The second electron miniband of a GaAs/AlGaAs superlattice with three layers in 10.5 nm

At zero in-plane momentum, an electron's envelope u(z) has H = −(d/dz) p (d/dz) + V, with p = (38.1/m) meV nm² for a relative mass m. These model layers repeat without end:

layer | material | d (nm) | V (meV) | m
1 | Al0.3Ga0.7As | 1.5 | 250 | 0.092
2 | GaAs | 6 | 0 | 0.067
3 | Al0.1Ga0.9As | 3 | 85 | 0.075

Enclose miniband 2 for all Bloch vectors, in meV.

All bounds are rounded outwards (lower ones down, upper ones up). Widths, gaps and percentages come from the printed bounds.

A free (Neumann) cut lets u jump, so it can only lower the levels. A hard (Dirichlet) one forces u = 0, and can only raise them. Neither leaves any dependence on the Bloch vector. Cutting all three interfaces leaves boxes with levels V + p(jπ/d)², from j = 0 if free and j = 1 if hard. Here p ≈ 414.13, 568.7, 508.0 and pπ²/d² ≈ 1817, 155.9, 557.1. Rounded outwards, the free levels start 0, 85, 155 and the hard ones 156, 624, 643.

Each level is certified by a count. A layer's solution with end values u and w gives ⟨H − E⟩ = a(u² + w²) − 2buw, where q = √(|E − V|/p), a = pq cot qd and b = pq/sin qd (hyperbolic if E < V). Adding these forms gives an exact Schur complement, a cyclic matrix in which neighbouring interfaces couple by −b (the last by +b if u is antiperiodic). So the levels below E number Σ ⌊qd/π⌋, over layers with E > V, plus that matrix's negative pivots (Wittrick–Williams).

By Floquet theory the bottom of miniband 2 is the second antiperiodic level. At E = 143.3, with p and q unrounded in the later columns:

layer | E − V | q | qd | a | b
1 | −106.7 | 0.5076 | 0.761 | 327.48 | 251.11
2 | 143.3 | 0.5020 | 3.012 | −2189.74 | 2208.27
3 | 58.3 | 0.3388 | 1.016 | 106.58 | 202.42

From the interface before layer 1, the diagonal is 434.06, −1862.26, −2083.16 and the corner entry 202.42. These rounded entries have pivots 434, −2008, 0.73, of the same signs as the exact ones, so the count is 0 + 1 = 1 and the bottom is above 143.3.

The top of miniband 2 is the second periodic level. At E = 224.9:

layer | E − V | q | qd | a | b
1 | −25.1 | 0.2462 | 0.369 | 288.52 | 269.91
2 | 224.9 | 0.6289 | 3.773 | 488.73 | −605.60
3 | 139.9 | 0.5248 | 1.574 | −0.94 | 266.59

From the interface before layer 1, the diagonal is 287.58, 777.25, 487.79 and the corner entry −266.59. These rounded entries have pivots 288, 524, −0.41, of the same signs as the exact ones, so the count is 1 + 1 = 2 and the top is below 224.9.

Bisecting on the same count gives the levels for each choice of cut:

cut at | bottom ≥ | top ≤ | excess over the last row's width | time
every interface | 85 | 624 | 562% | –
middle of layer 1 only | 143.3 | 226.5 | 2.1% | 38 ms on average
middle of layer 2 only | 63 | 248 | 127% | –
middle of layer 3 only | 143 | 257 | 40% | –
no cut | 143.38 | 224.83 | – | 24 ms

With no cut, the bottom is also at most 143.39 and the top at least 224.82, so the width lies in [81.43, 81.45]. Miniband 1 ends in [58.59, 58.60], so the gap below lies in [84.78, 84.80]. Miniband 3 starts in [282.49, 282.50], so the gap above lies in [57.66, 57.68].